Ground state of 26 particles with the inverse-cube repulsion 1/r³ in a hard-walled ball

26 identical classical particles are confined to the ball ρ ≤ 1 in 3 dimensions. Each of the 325 pairs adds v = 1/r³, with r the straight-line distance. Enclose the lowest energy E₀ over all configurations.

Bounds are rounded outwards (lower ones down, upper ones up). Gaps come from the printed bounds.

The tangent in r² at r = 1.44 gives v ≥ 0.83724 − 0.24226r² (rounded outwards). All points lie in a ball of squared radius 1, so Σ_pairs r² ≤ 676, and E₀ ≥ 108.

The best of 600 numerical descents (point group Cs), with its particles grouped by ρ, and with distances and energies from the unrounded positions:
particles | ρ | nearest r | Σv within
1 | 0.0005 | 1 | 0
25 | 1 | 0.68 to 0.75 | 239.07
Pairs between rows add 25.00. The total, verified and rounded up, gives E₀ ≤ 264.1.

Let K(x, x′) = Σ_m K_m(ρ, ρ′) P_m(cos γ), with Legendre polynomials of the angle γ at the centre. If each K_m is a positive semidefinite form in a few functions of ρ, then Σ_ij K, with i = j included, is a sum of squares. Subtracting it and sharing the one-body terms among the pairs gives E₀ ≥ 325 min [v − 2K(x, x′) + W(x) + W(x′)] with W = −K(x, x)/25. With functions adapted to the trial configuration above, a semidefinite program picks K at sampled positions, and the minimum is then bounded rigorously on small cells that cover all positions. Its dual, the relaxed optimum, is a pair distribution that no configuration need have. The table gives its (uncertified) particle count and mean ρ in zones cut midway between the rows above, omitting zones with under 0.01 and merging neighbours whose means nearly coincide. Gaps are relative to 26a|v′(a)| = 229, with a = 0.698 the median nearest distance.
functions for m = 0, 1, … | relaxed optimum | lower bound | gap | seconds
3 1 1 1 | 0.01 at 0.25, 25.99 at 1 | 195.6 | 30% | 5.0
4 2 2 1 1 1 | 26 at 1 | 245.6 | 8.1% | 6.2
5 3 2 2 2 1 1 1 | 1 at ≈0, 25 at 1 | 260.8 | 1.4% | 6.3
5 4 3 3 2 2 1 1 1 1 1 | 1 at ≈0, 25 at 1 | 260.8 | 1.4% | 6.6
6 5 4 4 3 3 3 2 2 1 1 1 1 | 1 at ≈0, 25 at 1 | 261.3 | 1.2% | 6.3

A harmonic costs nothing on a thin shell where its own sum vanishes. On the trial's largest row, the unrounded angles give Σ_ij P_m(cos γ) = 6×10⁻⁵, 0.01, 0.09, 0.07, 0.38, 0.59, 1.37, 35.93, 121, 24.97, 8.86, 4.38 for m = 1 to 12. Of the best kernel's gap of 2.8 (with shares from unrounded values), 25% is the trial's Σ_ij K, led by m = 5 (7%), m = 6 (5%), m = 3 (4%) and m = 7 (4%). Passing from sampled positions to whole cells loses 5%, and the rest is pairs above the minimum.

The number n of particles with ρ < 0.5 is 1 in the trial and 1 in the best kernel's relaxed optimum. Once n is fixed, pairs with two, one or no particles there can have separate minima. For n = 1 a new kernel gives 25 × 0.86957 + 300 × 0.79889 ≥ 261.4. One more kernel is made for n = 0 and one for n = 2 to 26 together (21 s in all), and each n takes the best bound from any kernel, the earlier ones included:
n | E, at least
0 | 262.2
1 | 261.4
2 | 269.1
3 | 278.5
4 to 26 | 288.5
Bounds above 264.1 rule out all but n = 0 and 1 for a ground state. In all, 261.4 ≤ E₀ ≤ 264.1, a gap of 1.2% against the tangent's 68%.